Anticommuting sets for the cluster model in a field on two triangles that share a side

Each site has a spin ½ with Pauli matrices X, Y, Z, and a string is a product of these. Enclose the lowest eigenvalue E₀ of
  (a) H = −X₁Z₂Z₃ − Z₁X₂Z₃Z₄ − 2Z₁Z₂X₃Z₄ − Z₂Z₃X₄ − X₁ − X₂ − X₃ − X₄
  (b) H = −3X₁Z₂Z₃ − 3Z₁X₂Z₃Z₄ − 3Z₁Z₂X₃Z₄ − Z₂Z₃X₄ − 2X₁ − X₂ − X₃ − X₄
  (c) H = −4X₁Z₂Z₃ − Z₁X₂Z₃Z₄ − Z₁Z₂X₃Z₄ − 4Z₂Z₃X₄ − Y₁ − Y₂ − Y₃ − Y₄

Bounds are rounded outwards (lower ones down, upper ones up). Percentages come from the rounded numbers as printed.

(a) Giving each term its own lowest eigenvalue, E₀ ≥ −9. These terms anticommute:
  X₁Z₂Z₃ with X₂, X₃
  Z₁X₂Z₃Z₄ with X₁, X₃, X₄
  Z₁Z₂X₃Z₄ with X₁, X₂, X₄
  Z₂Z₃X₄ with X₂, X₃
A sum Σ aP of mutually anticommuting strings squares to Σ a², so it is at least −√(Σ a²). Splitting the terms into such groups,
  −X₁ − 2Z₁Z₂X₃Z₄ ≥ −√(1 + 4) = −√5
  −X₂ − X₁Z₂Z₃ ≥ −√(1 + 1) = −√2
  −X₃ − Z₂Z₃X₄ ≥ −√(1 + 1) = −√2
  −X₄ − Z₁X₂Z₃Z₄ ≥ −√(1 + 1) = −√2
and E₀ ≥ −3√2 − √5 ≥ −6.4788.

Putting a = ⟨P⟩ gives Σ⟨P⟩² ≤ 1 on any such set. These inequalities can be added with weights, even where the sets overlap. The weighted sets
  4 × {X₁Z₂Z₃, X₂}
  1 × {Z₂Z₃X₄, X₂}
  3 × {Z₂Z₃X₄, X₃}
  3 × {Z₁Z₂X₃Z₄, X₁}
  5 × {Z₁Z₂X₃Z₄, X₄}
  2 × {Z₁X₂Z₃Z₄, X₁}
  2 × {Z₁X₂Z₃Z₄, X₃}
add up to 4⟨X₁Z₂Z₃⟩² + 4⟨Z₁X₂Z₃Z₄⟩² + 8⟨Z₁Z₂X₃Z₄⟩² + 4⟨Z₂Z₃X₄⟩² + 5⟨X₁⟩² + 5⟨X₂⟩² + 5⟨X₃⟩² + 5⟨X₄⟩² ≤ 20. By Cauchy–Schwarz, with each squared coupling divided by its coefficient in that sum,
  ⟨H⟩² ≤ 20·(1/4 + 1/4 + 4/8 + 1/4 + 1/5 + 1/5 + 1/5 + 1/5) = 41,
so E₀ ≥ −√41 ≥ −6.4032.

For an upper bound, start from the state with X₁Z₂Z₃ = Z₂Z₃X₄ = Z₁Z₂X₃Z₄ = Z₁X₂Z₃Z₄ = 1. With c = cos θ and s = sin θ, U = exp(iθG/2) has U†PU = cP + i·sPG if P anticommutes with G. Apply U in turn for
  G = Z₁X₂Z₃Y₄, c₁ = 4/5, s₁ = −3/5
  G = Z₁X₂Y₃Z₄, c₂ = 40/41, s₂ = −9/41
Only products of the fixed strings have nonzero means in the starting state, so ⟨X₁Z₂Z₃⟩ = ⟨Z₂Z₃X₄⟩ = c₂ = 40/41, ⟨Z₁X₂Z₃Z₄⟩ = c₁c₂ = 32/41, ⟨Z₁Z₂X₃Z₄⟩ = c₁ = 4/5, ⟨X₁⟩ = ⟨X₄⟩ = −s₁c₂ = 24/41, ⟨X₂⟩ = 0, ⟨X₃⟩ = −c₁s₂ = 36/205. This gives ⟨H⟩ = −40/41 − 32/41 − 2·(4/5) − 40/41 − 24/41 − 36/205 − 24/41 = −1164/205 ≤ −5.6780.

Hence −6.4032 ≤ E₀ ≤ −5.6780, a gap of 13% of the trial energy's depth below the spectrum's mean (at 0). Numerically (uncertified) E₀ ≈ −5.7034, so the lower bound has 96% of the slack. In the numerical ground state the sets have Σ⟨P⟩² ≈ 0.96, 0.96, 0.97, 0.97, 0.97, 0.96, 0.73. Equality in the bound would need, among other things, ⟨X₂⟩ ≈ 0.62, ⟨X₃⟩ ≈ 0.62 and ⟨X₁⟩ ≈ 0.62, where that state has 0.07, 0.13 and 0.50.

(b) Term by term, E₀ ≥ −15. Grouping the terms,
  −2X₁ − 3Z₁Z₂X₃Z₄ ≥ −√(4 + 9) = −√13
  −X₂ − 3X₁Z₂Z₃ ≥ −√(1 + 9) = −√10
  −X₃ − Z₂Z₃X₄ ≥ −√(1 + 1) = −√2
  −X₄ − 3Z₁X₂Z₃Z₄ ≥ −√(1 + 9) = −√10
and E₀ ≥ −√2 − 2√10 − √13 ≥ −11.3444.

The weighted sets
  2 × {X₁Z₂Z₃, X₂}
  1 × {X₁Z₂Z₃, X₃}
  1 × {Z₂Z₃X₄, X₃}
  1 × {Z₁Z₂X₃Z₄, X₁}
  2 × {Z₁Z₂X₃Z₄, X₄}
  3 × {Z₁X₂Z₃Z₄, X₁}
add up to 3⟨X₁Z₂Z₃⟩² + 3⟨Z₁X₂Z₃Z₄⟩² + 3⟨Z₁Z₂X₃Z₄⟩² + ⟨Z₂Z₃X₄⟩² + 4⟨X₁⟩² + 2⟨X₂⟩² + 2⟨X₃⟩² + 2⟨X₄⟩² ≤ 10. By Cauchy–Schwarz,
  ⟨H⟩² ≤ 10·(9/3 + 9/3 + 9/3 + 1 + 4/4 + 1/2 + 1/2 + 1/2) = 125,
so E₀ ≥ −5√5 ≥ −11.1804.

For an upper bound, start from the state with X₁Z₂Z₃ = Z₂Z₃X₄ = Z₁Z₂X₃Z₄ = Z₁X₂Z₃Z₄ = 1. Apply U for
  G = Z₁X₂Z₃Y₄, c₁ = 15/17, s₁ = −8/17
Then ⟨X₁Z₂Z₃⟩ = ⟨Z₂Z₃X₄⟩ = 1, ⟨Z₁X₂Z₃Z₄⟩ = ⟨Z₁Z₂X₃Z₄⟩ = c₁ = 15/17, ⟨X₁⟩ = ⟨X₄⟩ = −s₁ = 8/17, ⟨X₂⟩ = ⟨X₃⟩ = 0. This gives ⟨H⟩ = −3 − 3·(15/17) − 3·(15/17) − 1 − 2·(8/17) − 8/17 = −182/17 ≤ −10.7058.

Hence −11.1804 ≤ E₀ ≤ −10.7058, a gap of 4.4% of the trial energy's depth below the spectrum's mean (at 0). Numerically E₀ ≈ −10.7712, so the lower bound has 86% of the slack. In the ground state the sets have Σ⟨P⟩² ≈ 0.99, 0.99, 0.99, 0.99, 0.99, 0.99. Equality in the bound would need, among other things, ⟨X₂⟩ ≈ 0.45, ⟨X₃⟩ ≈ 0.45 and ⟨X₁⟩ ≈ 0.45, where that state has 0.06, 0.06 and 0.43.

(c) Term by term, E₀ ≥ −14. These terms anticommute:
  X₁Z₂Z₃ with Y₁, Y₂, Y₃
  Z₁X₂Z₃Z₄ with Y₁, Y₂, Y₃, Y₄
  Z₁Z₂X₃Z₄ with Y₁, Y₂, Y₃, Y₄
  Z₂Z₃X₄ with Y₂, Y₃, Y₄
Grouping the terms,
  −Y₁ − 4X₁Z₂Z₃ ≥ −√(1 + 16) = −√17
  −Y₂ − 4Z₂Z₃X₄ ≥ −√(1 + 16) = −√17
  −Y₃ − Z₁Z₂X₃Z₄ ≥ −√(1 + 1) = −√2
  −Z₁X₂Z₃Z₄ − Y₄ ≥ −√(1 + 1) = −√2
and E₀ ≥ −2√2 − 2√17 ≥ −11.0747.

The weighted sets
  5 × {X₁Z₂Z₃, Y₁}
  3 × {X₁Z₂Z₃, Y₂}
  2 × {Z₂Z₃X₄, Y₂}
  5 × {Z₂Z₃X₄, Y₃}
  1 × {Z₂Z₃X₄, Y₄}
  2 × {Z₁Z₂X₃Z₄, Y₄}
  2 × {Z₁X₂Z₃Z₄, Y₄}
add up to 8⟨X₁Z₂Z₃⟩² + 2⟨Z₁X₂Z₃Z₄⟩² + 2⟨Z₁Z₂X₃Z₄⟩² + 8⟨Z₂Z₃X₄⟩² + 5⟨Y₁⟩² + 5⟨Y₂⟩² + 5⟨Y₃⟩² + 5⟨Y₄⟩² ≤ 20. By Cauchy–Schwarz,
  ⟨H⟩² ≤ 20·(16/8 + 1/2 + 1/2 + 16/8 + 1/5 + 1/5 + 1/5 + 1/5) = 116,
so E₀ ≥ −2√29 ≥ −10.7704.

For an upper bound, start from the state with X₁Z₂Z₃ = Z₂Z₃X₄ = Z₁Z₂X₃Z₄ = Z₁X₂Z₃Z₄ = 1. Apply U for
  G = Z₂X₃X₄, c₁ = 40/41, s₁ = 9/41
Then ⟨X₁Z₂Z₃⟩ = ⟨Z₁X₂Z₃Z₄⟩ = ⟨Z₁Z₂X₃Z₄⟩ = ⟨Z₂Z₃X₄⟩ = c₁ = 40/41, ⟨Y₁⟩ = ⟨Y₄⟩ = 0, ⟨Y₂⟩ = ⟨Y₃⟩ = s₁ = 9/41. This gives ⟨H⟩ = −4·(40/41) − 40/41 − 40/41 − 4·(40/41) − 9/41 − 9/41 = −418/41 ≤ −10.1951.

Hence −10.7704 ≤ E₀ ≤ −10.1951, a gap of 5.6% of the trial energy's depth below the spectrum's mean (at 0). Numerically E₀ ≈ −10.3786, so the lower bound has 68% of the slack. In the ground state the sets have Σ⟨P⟩² ≈ 0.96, 0.97, 0.97, 0.97, 0.96, 0.93, 0.93. Equality in the bound would need, among other things, ⟨Y₁⟩ ≈ 0.37, ⟨Y₄⟩ ≈ 0.37 and ⟨Y₂⟩ ≈ 0.37, where that state has 0.18, 0.18 and 0.21.